Quantum free energy of a sextic well with a negative quartic term at T = 1/2

With ħ and Boltzmann's constant 1, H = p²/2 + V on the whole line, and V = (1/2)x⁶ − (3/4)x⁴ + x² + (1/2)x. Bound F = −T ln Z, where Z = tr e^(−H/T).

Bounds are rounded outwards (lower ones down, upper ones up), and the gaps between them come from the printed numbers, unless stated otherwise.

Take a Gaussian state centred at −1/7 with variances 2/7 in x and 1 in p. By Wick, ⟨x⁶⟩ ≈ 0.4266, ⟨x⁴⟩ ≈ 0.2803 and ⟨x²⟩ ≈ 0.3061, so ⟨H⟩ ≈ 0.5000 + 0.2133 − 0.2102 + 0.3061 − 0.0714 ≈ 0.7378. The variances' product is (n + ½)² = 2/7, and that Bose occupation n gives the entropy S = (n + 1)ln(n + 1) − n ln n ≈ 0.1513. Any state has ⟨H⟩ − TS ≥ F (Gibbs–Bogoliubov), so F ≤ 0.6622.

Oscillator states |n⟩ of frequency 11/6 about −1/6 have ⟨H⟩ ≈ 0.20285n³ + 0.062547n² + 1.5611n + 0.67370, whose lowest values are 0.674, 2.500, 5.669, 11.397, 20.901. By Peierls's inequality their Boltzmann factors sum to at most Z, so all those with n ≤ 39 together give F ≤ 0.6609.

From below, V = (23/32)x² + (1/2)x + P with P = ((1/2)x²)(x² − 3/4)² ≥ 0. Dropping P lowers every level, and leaves a harmonic well with floor −2/23 at −8/23 and ω² = 23/16. The floor plus T ln(2 sinh(ω/2T)), about −0.0870 + 0.5518, gives F ≥ 0.4648.

Golden–Thompson, tr e^(A+B) ≤ tr e^A e^B, puts F above its classical value: Z ≤ √(T/2π) ∫e^(−V/T). The first factor is 0.282095, and interval arithmetic puts the integral at most 1.5683, so F ≥ 0.4077. Keeping ω²(x + 1/4)²/2 with the kinetic energy, for ω = 3/2, Mehler's kernel gives Z ≤ √(ω/(2π sinh(ω/T))) ∫exp((κ(x + 1/4)² − V)/T) with κ = ω²/2 − Tω tanh(ω/2T) ≈ 0.4461. The first factor is 0.15437, and with κ unrounded the integral is at most 2.0651, so F ≥ 0.5716.

Jensen's inequality for paths about their centroid (Feynman–Hibbs) smears V with variance 1/(12T) = 1/6 into (1/2)x⁶ + (1/2)x⁴ + (7/8)x² + (1/2)x + 5/36. The same formula then bounds Z from below, with an integral of at least 0.91869, so F ≤ 0.6752. Binding paths to their centroid with frequency ω = 2 (Feynman–Kleinert) cuts the variance to v = (T/ω²)(u coth u − 1) ≈ 0.13433, where u = ω/2T, and adds T ln(sinh u/u) − ω²v/2 ≈ 0.0290. The potential is then about 0.5x⁶ + 0.2575x⁴ + 0.8015x² + 0.5x + 0.1409. Unrounded, it gives an integral of at least 0.97855, so F ≤ 0.6436.

Another split, picked for its gap in a larger basis, is V = (95/32)x² + (1/2)x − 49/16 + P with P = ((1/2)x² + 1)(x² − 7/4)². Now keep P, and let Π project on the harmonic well's lowest states. The levels of ΠHΠ bound F from above. Replacing P by the smaller PΠ(ΠPΠ)⁻¹ΠP (Bazley–Fox) bounds it from below, and changes only finitely many harmonic levels, so the rest sum exactly. Gaps are relative to the estimated mean energy above V's minimum, Δ ≈ 0.773.
states | F ≥ | F ≤ | gap/Δ | time
2 | 0.584 | 0.720 | 18% | <0.01 s
4 | 0.617 | 0.638 | 2.7% | <0.01 s
6 | 0.6249 | 0.6301 | 0.67% | <0.01 s
8 | 0.6252 | 0.6271 | 0.25% | <0.01 s
12 | 0.62576 | 0.62592 | 0.021% | <0.01 s
16 | 0.625794 | 0.625809 | 0.0019% | <0.01 s
24 | 0.6257992 | 0.6257998 | 7.8×10⁻⁵% | <0.01 s
With 12 states the first levels lie in [0.6447, 0.6450], [2.2769, 2.2775], [4.395, 4.402], [7.05, 7.08], [10.13, 10.21]. With the first split, 12 states would leave an unrounded gap of 0.36% of Δ.

These are the bounds on F over a range of temperatures, with each simple method's parameters chosen anew.
T | harmonic: F ≥ | classical: F ≥ | Mehler: F ≥ | 24 states | Gaussian: F ≤ | Peierls: F ≤ | Hibbs: F ≤ | Kleinert: F ≤
2 | −0.965 | −0.486 | −0.410 | [−0.352, −0.351] | −0.165 | −0.231 | −0.345 | −0.346
1 | 0.153 | 0.282 | 0.388 | [0.445, 0.446] | 0.519 | 0.508 | 0.463 | 0.456
1/2 | 0.464 | 0.407 | 0.571 | [0.625, 0.626] | 0.663 | 0.661 | 0.676 | 0.644
1/4 | 0.510 | 0.328 | 0.578 | [0.644, 0.645] | 0.675 | 0.674 | 0.873 | 0.670
1/8 | 0.512 | 0.212 | 0.562 | [0.644, 0.645] | 0.675 | 0.674 | 2.316 | 0.673